Proving the ground-state spin of the complete graph on 8 sites as a site energy varies

The eight sites have one orbital each, and the 28 bonds are 1–2–…–8, 1–3, 1–4, 1–5, 1–6, 1–7, 1–8, 2–4, 2–5, 2–6, 2–7, 2–8, 3–5, 3–6, 3–7, 3–8, 4–6, 4–7, 4–8, 5–7, 5–8 and 6–8. The Hamiltonian is H = −t Σ hᵢⱼ + U Σ nᵢ↑nᵢ↓, where hᵢⱼ = Σσ (c†ᵢσ cⱼσ + h.c.) hops along a bond. Here t = 1 and U = 12, so energies are in units of t.

Let H(λ) be this Hamiltonian with the energy of sites 4, 5, 6 and 7 lowered by λ. E(S) is the finite model's lowest energy with seven electrons and total spin S. Which spin is lowest at each point of 3 ≤ λ ≤ 6?

Lower bounds are rounded down, intervals where the spin is proved are rounded inwards, and those that contain a crossing outwards. Percentages come from the printed intervals.

Values on a grid prove nothing in between, but each E is a minimum of functions linear in λ, and so is concave. It therefore lies above the chord through any two lower bounds, between their points, and below the straight line ⟨H(λ)⟩ of any one trial state, whose slope is that state's occupation of the shifted sites, with a minus sign. The lower bounds below come from verified Cholesky factorizations (the numbers of multiplets are 2352 for S = 1/2 and 1344 for S = 3/2; 14 s in all), and the lines from the lowest state at each point, rounded upwards.

λ | E(1/2) ≥ | line above E(1/2) | E(3/2) ≥ | line above E(3/2) | other spins ≥
3 | −16.7516 | −4.5236 − 4.0759λ | −16.6512 | −4.2734 − 4.1258λ | −16.2785
4.8 | −24.1247 | −4.3511 − 4.1194λ | −24.1215 | −4.0708 − 4.1772λ | −23.7959
5 | −24.9492 | −4.321 − 4.1256λ | −24.9576 | −4.0375 − 4.1839λ | −24.6385
6 | −29.0921 | −4.1209 − 4.1618λ | −29.1600 | −3.829 − 4.2218λ | −28.8782

The lines above E(1/2) from λ = 3 and 4.8 meet at λ ≈ 3.96552, at a height of −20.6867. The nearest rival chord, under E(3/2), is at −20.6583 there and clears both ends too, so S = 1/2 on that whole interval. Between λ = 4.8 and 5, the chord under E(3/2) minus the line −4.3511 − 4.1194λ above E(1/2) goes from 0.00272 to −0.0095, which gives S = 1/2 from 4.8 up to 4.844. Between λ = 5 and 4.8, the chord under E(1/2) minus the line −4.0375 − 4.1839λ above E(3/2) goes from 0.0078 to −0.00448, which gives S = 3/2 from 5 down to 4.873. The points were chosen one at a time, each near the middle of a long stretch that was still open. Using every interval's chords and the lines from its two ends, they decide this much:

point added | proved | share of the range left open
3 and 6 | S = 1/2 on (3, 4.06); S = 3/2 on (5.38, 6) | 44%
5 | S = 1/2 on (3, 4.68); S = 3/2 on (4.91, 6) | 7.7%
4.8 | S = 1/2 on (3, 4.844); S = 3/2 on (4.862, 6) | 0.60%

The doublet and the quartet cross somewhere in 4.844 ≤ λ ≤ 4.862. At λ = 4.8 their lines' slopes are −4.1194 and −4.1772, so raising λ favours the quartet.